The order of the low levels of He₄H⁷⁺ (centred square, R = 1.25 bohr)

Two electrons move in the continuum around fixed nuclei: He(1), He(2), He(3) and He(4) go round a square, at a distance R from H at its centre, where R = 1.25. In atomic units Ĥ = h₁ + h₂ + 1/r₁₂, with h = −∇²/2 − 1/r_H − 2/r_He(1) − 2/r_He(2) − 2/r_He(3) − 2/r_He(4). Energies omit the nuclear repulsion, 4·2/1.25 + 4·4/1.7678 + 2·4/2.5 ≈ 18.651. The point group is D4h, with H at (0, 0, 0) and He(1) at (1.25, 0, 0) and the others placed by symmetry. Levels are numbered 1¹A₁g, 2¹A₁g, … in each sector. How much of their order can be proved?

Bounds are rounded outwards (lower ones down, upper ones up). Gaps come from the printed numbers.

The states of h below −1.72 are counted by the eigenvalues above 1 of its Birman–Schwinger kernel. Expanding that in 1925 Sturmians, with a bound on the rest, shows that eigenvalue number 33 is at most 0.976, so there are only 32: 6×a₁g + 6×eu + 2×b₁g + 3×a₂u + 2×b₂g + 2×eg + b₂u + b₁u + a₂g. Gaussian orbitals |i⟩ approximate those, and eg + 2×eu + a₁g more allow for correlation. Bounds on their residuals prove h ≥ Σ eᵢ|i⟩⟨i| − 1.72(1 − P), where P projects on all 39. These are the main ones used below, with their radius about the centre of charge, their mean inverse distance from each kind of centre (which shows where they sit) and their e:

orbital | √⟨r²⟩ | ⟨1/r_H⟩ | ⟨1/r_He(1)⟩ | e
1a₁g | 1.06 | 1.35 | 0.87 | −6.823
1eu | 1.33 | 0.87 | 0.94 | −5.834
1b₁g | 1.45 | 0.76 | 1.00 | −5.173
2a₁g | 1.44 | 1.32 | 0.80 | −4.368
1a₂u | 1.4 | 0.87 | 0.63 | −4.279
1b₂g | 1.7 | 0.67 | 0.64 | −3.657
1eg | 1.8 | 0.64 | 0.58 | −3.287
3a₁g | 2.0 | 0.61 | 0.54 | −3.224

Without repulsion a configuration has its bare energy, the sum of its e. A state with an electron outside P is only known to lie above −6.823 − 1.72 = −8.543, a ceiling on every bound from these orbitals. Bazley's projection restores part of the repulsion: by Cauchy–Schwarz, 1/r₁₂ is at least the operator that is (Q r₁₂ Q)⁻¹ on a set Q of configurations and 0 elsewhere, so that replacement lowers every level. Here Q holds all 1521 products, and the true Ĥ in the same space gives upper bounds (37 s). Each gap is relative to the level's distance below the one-electron ion at −6.821.

level | leading configuration (uncertified) | its bare energy | lower | upper | gap
1¹A₁g | (1a₁g)² 96% | −6.823 − 6.823 = −13.646 | −12.819 | −12.783 | 0.60%
1³Eu | 1a₁g 1eu 99% | −6.823 − 5.834 = −12.657 | −12.076 | −12.064 | 0.23%
1¹Eu | 1a₁g 1eu 95% | −6.823 − 5.834 = −12.657 | −11.789 | −11.735 | 1.1%
1¹B₁g | 1a₁g 1b₁g 70% | −6.823 − 5.173 = −11.996 | −11.411 | −11.393 | 0.39%
1³B₁g | 1a₁g 1b₁g over 99% | −6.823 − 5.173 = −11.996 | −11.378 | −11.352 | 0.57%
1³A₂g | (1eu)² over 99% | −5.834 − 5.834 = −11.668 | −11.076 | −11.060 | 0.38%
1¹B₂g | (1eu)² 98% | −5.834 − 5.834 = −11.668 | −11.069 | −11.048 | 0.50%
2¹A₁g | (1eu)² 87% | −5.834 − 5.834 = −11.668 | −10.907 | −10.847 | 1.5%
2¹B₁g | (1eu)² 67% | −5.834 − 5.834 = −11.668 | −10.714 | −10.586 | 3.4%
1³A₁g | 1a₁g 2a₁g 99% | −6.823 − 4.368 = −11.191 | −10.558 | −10.526 | 0.86%
2³Eu | 1eu 1b₁g 99% | −5.834 − 5.173 = −11.007 | −10.504 | −10.487 | 0.46%
1³A₂u | 1a₁g 1a₂u 99% | −6.823 − 4.279 = −11.102 | −10.494 | −10.470 | 0.66%
1¹A₂u | 1a₁g 1a₂u 97% | −6.823 − 4.279 = −11.102 | −10.388 | −10.335 | 1.5%
3¹A₁g | 1a₁g 2a₁g 88% | −6.823 − 4.368 = −11.191 | −10.366 | −10.264 | 3.0%
2¹Eu | 1eu 1b₁g 84% | −5.834 − 5.173 = −11.007 | −10.174 | −10.084 | 2.8%
1³B₂g | 1a₁g 1b₂g 98% | −6.823 − 3.657 = −10.480 | −9.918 | −9.892 | 0.85%
2¹B₂g | 1a₁g 1b₂g 95% | −6.823 − 3.657 = −10.480 | −9.868 | −9.813 | 1.8%
1¹Eg | 1a₁g 1eg 57% | −6.823 − 3.287 = −10.110 | −9.641 | −9.628 | 0.46%
4¹A₁g | (1b₁g)² 56% | −5.173 − 5.173 = −10.346 | −9.639 | −9.575 | 2.3%
3³Eu | 1eu 2a₁g 98% | −5.834 − 4.368 = −10.202 | −9.608 | −9.578 | 1.1%
1³Eg | 1a₁g 1eg 67% | −6.823 − 3.287 = −10.110 | −9.601 | −9.582 | 0.69%
2³A₁g | 1a₁g 3a₁g 98% | −6.823 − 3.224 = −10.047 | −9.544 | −9.524 | 0.74%

The same calculation puts every other level at −9.511 or above, so exactly 9·1 + 3·2 + 6·3 + 4·6 = 57 states lie lower, counting each level's spin and spatial degeneracy. The proved order is 1¹A₁g < 1³Eu < 1¹Eu < 1¹B₁g < 1³B₁g < {1³A₂g, 1¹B₂g} < 2¹A₁g < 2¹B₁g < 1³A₁g < {2³Eu, 1³A₂u} < {1¹A₂u, 3¹A₁g} < 2¹Eu < 1³B₂g < 2¹B₂g < {1¹Eg, 4¹A₁g, 3³Eu, 1³Eg} < 2³A₁g, with chains of overlapping enclosures in braces. Within braces, 1¹Eg lies below 3³Eu and 1³Eg. Repulsion puts 2³Eu below 3¹A₁g, although 1eu 1b₁g starts 0.184 above 1a₁g 2a₁g.

Separate Temple–Lehmann bounds with correlated Gaussians narrow 1¹A₁g to [−12.7873696, −12.7873025], 1³Eu to [−12.0654630, −12.0654241], 1¹Eu to [−11.7422621, −11.7421997], 1¹B₁g to [−11.395712, −11.395671] and 2¹B₁g to [−10.605685, −10.605615].

Where one configuration makes up at least half of both a triplet and a singlet of the same symmetry, the best of these enclosures test Hund's rule. The means are those of the pure configuration in each spin:

configuration | levels | ⟨r₁₂⟩ | ⟨1/r₁₂⟩ | singlet − triplet | lower level
1a₁g 1eu | 1³Eu, 1¹Eu | 1.86, 1.29 | 0.605, 1.02 | [0.3231620, 0.3232633] | triplet
1a₁g 1b₁g | 1³B₁g, 1¹B₁g | 1.72, 1.62 | 0.652, 0.875 | [−0.043712, −0.017671] | singlet
1a₁g 2a₁g | 1³A₁g, 3¹A₁g | 1.68, 1.55 | 0.680, 0.978 | [0.160, 0.294] | triplet
1eu 1b₁g | 2³Eu, 2¹Eu | 2.15, 1.47 | 0.521, 1.01 | [0.313, 0.420] | triplet
1a₁g 1a₂u | 1³A₂u, 1¹A₂u | 1.77, 1.54 | 0.650, 0.823 | [0.082, 0.159] | triplet
1a₁g 1b₂g | 1³B₂g, 2¹B₂g | 1.91, 1.87 | 0.608, 0.697 | [0.024, 0.105] | triplet
1a₁g 1eg | 1³Eg, 1¹Eg | 2.00, 1.97 | 0.579, 0.632 | [−0.059, −0.027] | singlet